Lower bounds from smaller clusters, for a negative biexciton with hole mass 10 and electron masses 10, 10 and 1

Five point charges move in continuous three-dimensional space, with H = Σ pᵢ²/2mᵢ + Σᵢ<ⱼ qᵢqⱼ/rᵢⱼ and ħ = 1. Particles 1 to 5 have charges +1, +1, −1, −1, −1 and masses 10, 10, 10, 10, 1. E is the bottom of the spectrum, at zero total momentum, with identical particles symmetric in space. Labels such as 13 name groups of particles. Bound E by splitting H.

Bounds are rounded outwards (lower ones down, upper ones up). Gaps, and percentages of them, come from the printed numbers.

If H is split into pieces, E is at least the sum of their ground energies. An attraction −g/r with kinetic energy νk²/2, where the momentum k is conjugate to the separation, has the ground energy −g²/(2ν). An isolated pair has ν = 1/mᵢ + 1/mⱼ:
attracting pairs | g | ν | energy alone
13, 14, 23, 24 | 1 | 0.2 | −2.5
15, 25 | 1 | 1.1 | −5/11

Drop the repulsions (12, 34, 35, 45) and divide each particle's kinetic energy equally among its attractions. Rounded down, the pairs get ν₁₃ = ν₁₄ = ν₂₃ = ν₂₄ = 1/12; ν₁₅ = ν₂₅ = 8/15, so E ≥ −½[4 × 1/(1/12) + 2 × 1/(8/15)] = −25.875. Better, particle 1 gives 0.5 to 13 and 0.5 to 14; 2 gives 0.5 to 23 and 0.5 to 24; 3 gives 0.5 to 13 and 0.5 to 23; 4 gives 0.5 to 14 and 0.5 to 24; 5 gives 0.5 to 15 and 0.5 to 25. Then ν₁₃ = ν₁₄ = ν₂₃ = ν₂₄ = 0.1; ν₁₅ = ν₂₅ = 0.5, and E ≥ −½[4 × 1/0.1 + 2 × 1/0.5] = −22.000.

At zero total momentum p₁ can be eliminated, and any combination Σcₙpₙ with cⱼ − cᵢ = 1 (and c₁ = 0) is conjugate to the separation of i and j. A semidefinite program picks
k₁₃ = 0.584p₂ + p₃ + 0.413p₄ + 0.45p₅, ν₁₃ = 0.145
k₁₄ = 0.584p₂ + 0.413p₃ + p₄ + 0.45p₅, ν₁₄ = 0.145
k₁₅ = 0.042p₂ + 0.032p₃ + 0.032p₄ + p₅, ν₁₅ = 0.539
k₂₃ = −0.584p₂ + 0.416p₃ − 0.171p₄ − 0.134p₅, ν₂₃ = 0.145
k₂₄ = −0.584p₂ − 0.171p₃ + 0.416p₄ − 0.134p₅, ν₂₄ = 0.145
k₂₅ = −0.042p₂ − 0.01p₃ − 0.01p₄ + 0.958p₅, ν₂₅ = 0.539
To three decimals, Σνk² is 0.2p₂² + 0.2p₃² + 0.2p₄² + 1.098p₅² + 0.2p₂·p₃ + 0.2p₂·p₄ + 0.2p₂·p₅ + 0.199p₃·p₄ + 0.199p₃·p₅ + 0.199p₄·p₅, and twice the kinetic energy is 0.2p₂² + 0.2p₃² + 0.2p₄² + 1.1p₅² + 0.2p₂·p₃ + 0.2p₂·p₄ + 0.2p₂·p₅ + 0.2p₃·p₄ + 0.2p₃·p₅ + 0.2p₄·p₅. Unrounded, the latter minus the former is positive semidefinite. So E ≥ −½[4 × 1/0.145 + 2 × 1/0.539] ≥ −15.649.

A triple can also keep part of a repulsion. Each takes a positive part of the kinetic form, which fixes its three ν (rounded here, with their shares of the isolated values; the rest of each is spent in triples that lack that pair). Its energy is at least inf (hφ)/φ for its Hamiltonian h and any φ > 0 (Barta). Here log φ is a polynomial of 255 terms in compactified distances, and Bernstein expansions verify the infimum. With optimized shares:
134 (and likewise 234): potential −0.43/r₁₃ − 0.43/r₁₄ + 0.5/r₃₄, with ν₁₃ = 0.08009 (40%), ν₁₄ = 0.08009 (40%), ν₃₄ = 0.00651 (3.3%). Its pair 13 alone would have −1.154, and the triple is above −1.1675.
135 (and likewise 145, 235, 245): potential −0.15/r₁₃ − 0.5/r₁₅ + 0.5/r₃₅, with ν₁₃ = 0.02847 (14%), ν₁₅ = 0.31633 (29%), ν₃₅ = 0.15500 (14%). Its pair 13 alone would have −0.3952, and the triple is above −0.4035.
123 (and likewise 124): potential −0.42/r₁₃ − 0.42/r₂₃ + 0.5/r₁₂, with ν₁₃ = 0.07896 (39%), ν₂₃ = 0.07896 (39%), ν₁₂ = 0.00280 (1.4%). Its pair 13 alone would have −1.117, and the triple is above −1.1240.
No attraction goes to 125. So E ≥ −2 × 1.1675 − 4 × 0.4035 − 2 × 1.1240 ≥ −6.197.

From above, the separately calculated fragments 1234 + 5 give E ≤ −5.160, which 300 correlated Gaussians don't improve. Relative to that energy:
pieces | E ≥ | gap | seconds
pairs, equal shares | −25.875 | 401% | –
pairs, tuned shares | −22.000 | 326% | –
pairs, mixed momenta | −15.649 | 203% | 0.02
triples | −6.197 | 20% | 63
Thus −6.197 ≤ E ≤ −5.160, from the row for triples. Triples close 90% of the gap that pairs leave.

The rest is uncertified. The triples' own trial energies add up to −6.135, so up to about 6.0% of their gap comes from bounding them, and the rest from the splitting. With the repulsions dropped, the best triples would give about −15.2. The last column is the loss, relative to |E|, of the best splitting without that triple and its copies.
triple | loss without it
134 (×2) | 55%
135 (×4) | 25%
123 (×2) | 56%